The binding threshold of a well with an algebraic tail in two dimensions

(a) A particle in two dimensions has H = −∇² + V with V = gP and P = −1/(1 + r²)² + 1/(1 + r²)³ (ħ²/2m = 1). Enclose the coupling g* > 0 above which it has a negative level with angular momentum ℓ = 2.
(b) As in (a), with P = −1/(1 + r²)² + 2/(1 + r²)³.

(a) Writing ψ = r²e^(2iθ)f(r) makes f a radial function in 6 dimensions, with ∇²f = f″ + 5f′/r and weight r⁵. Put y = 1/(1 + r²) ∈ (0, 1], so that y′ = −2ry², r² = 1/y − 1 and P = y³ − y². For real W(r), integrating ‖f′ + Wf‖² by parts gives H = A†A + U, with A = d/dr + W and U = V + div W − W², where div W = W′ + 5W/r. As A†A ≥ 0, H ≥ inf U, and a number lies under U if the difference can be written with no negative term. If U ≥ 0 at some g, nothing binds there or at any smaller g.

At g = 30, W = 3ry has
  div W = 12y + 6y² and W² = 9y − 9y²
  U = 3y − 15y² + 30y³ = 30y(y − 1/4)² + 9y/8 ≥ 0
so g* ≥ 30.

At g = 42, W = r(4y − 10y²/3) has
  div W = 16y + 4y²/3 − 40y³/3 and W² = 16y − 128y²/3 + 340y³/9 − 100y⁴/9
  U = 2y² − 82y³/9 + 100y⁴/9 = (100/9)y²(y − 41/100)² + 119y²/900 ≥ 0
so g* ≥ 42.

Take f = (1 − y)φ with φ = y². Averaging over the normalized φ², ⟨yⁿ⁺¹⟩/⟨yⁿ⟩ = (n + 1)/(n + 4), so ⟨y⟩ = 1/4, ⟨y²⟩ = 1/10, ⟨y³⟩ = 1/20, ⟨y⁴⟩ = 1/35 and ⟨y⁵⟩ = 1/56. Then
  kinetic = ⟨16y − 64y² + 84y³ − 36y⁴⟩ = 4 − 32/5 + 21/5 − 36/35 = 27/35
  potential/g = ⟨−y² + 3y³ − 3y⁴ + y⁵⟩ = −1/10 + 3/20 − 3/35 + 1/56 = −1/56
so it binds once g > (27/35)/(1/56) = 216/5, and g* ≤ 216/5 = 43.2.

So 42.00 ≤ g* ≤ 43.20, a gap of 2.8% of g* itself. Numerically (uncertified) g* ≈ 42.788. On the same scale the lower bounds 30.00 and 42.00 miss it by 30% and 1.8%, and the upper by 0.96%.

(b) Put y = 1/(1 + r²) ∈ (0, 1], so that y′ = −2ry², r² = 1/y − 1 and P = 2y³ − y².

At g = 37, W = 3ry has
  div W = 12y + 6y² and W² = 9y − 9y²
  U = 3y − 22y² + 74y³ = 74y(y − 11/74)² + 101y/74 ≥ 0
so g* ≥ 37.

At g = 68, W = r(4y − 9y²) has
  div W = 16y − 10y² − 36y³ and W² = 16y − 88y² + 153y³ − 81y⁴
  U = 10y² − 53y³ + 81y⁴ = 81y²(y − 1/3)² + y² + y³ ≥ 0
so g* ≥ 68.

At g = 72, W = r(4y − 8y² − 4y³) has
  div W = 16y − 8y² − 32y³ − 24y⁴ and W² = 16y − 80y² + 96y³ + 32y⁴ − 48y⁵ − 16y⁶
  U = 16y³ − 56y⁴ + 48y⁵ + 16y⁶ = y³(y − 1/2)²(64 + 16y) + 4y⁴ ≥ 0
so g* ≥ 72.

Take f = (1 − y)φ with φ = y^(7/4). Averaging over the normalized φ², ⟨yⁿ⁺¹⟩/⟨yⁿ⟩ = (2n + 1)/(2n + 7), so ⟨y⟩ = 1/7, ⟨y²⟩ = 1/21, ⟨y³⟩ = 5/231, ⟨y⁴⟩ = 5/429 and ⟨y⁵⟩ = 1/143. Then
  kinetic = ⟨49y/4 − 203y²/4 + 275y³/4 − 121y⁴/4⟩ = 7/4 − 29/12 + 125/84 − 55/156 = 128/273
  potential/g = ⟨−y² + 4y³ − 5y⁴ + 2y⁵⟩ = −1/21 + 20/231 − 25/429 + 2/143 = −16/3003
so it binds once g > (128/273)/(16/3003) = 88, and g* ≤ 88.

So 72.0 ≤ g* ≤ 88.0, a gap of 22% of g* itself. Numerically (uncertified) g* ≈ 74.32. On the same scale the lower bounds 37.0, 68.0 and 72.0 miss it by 50%, 8.5% and 3.1%, and the upper by 18%.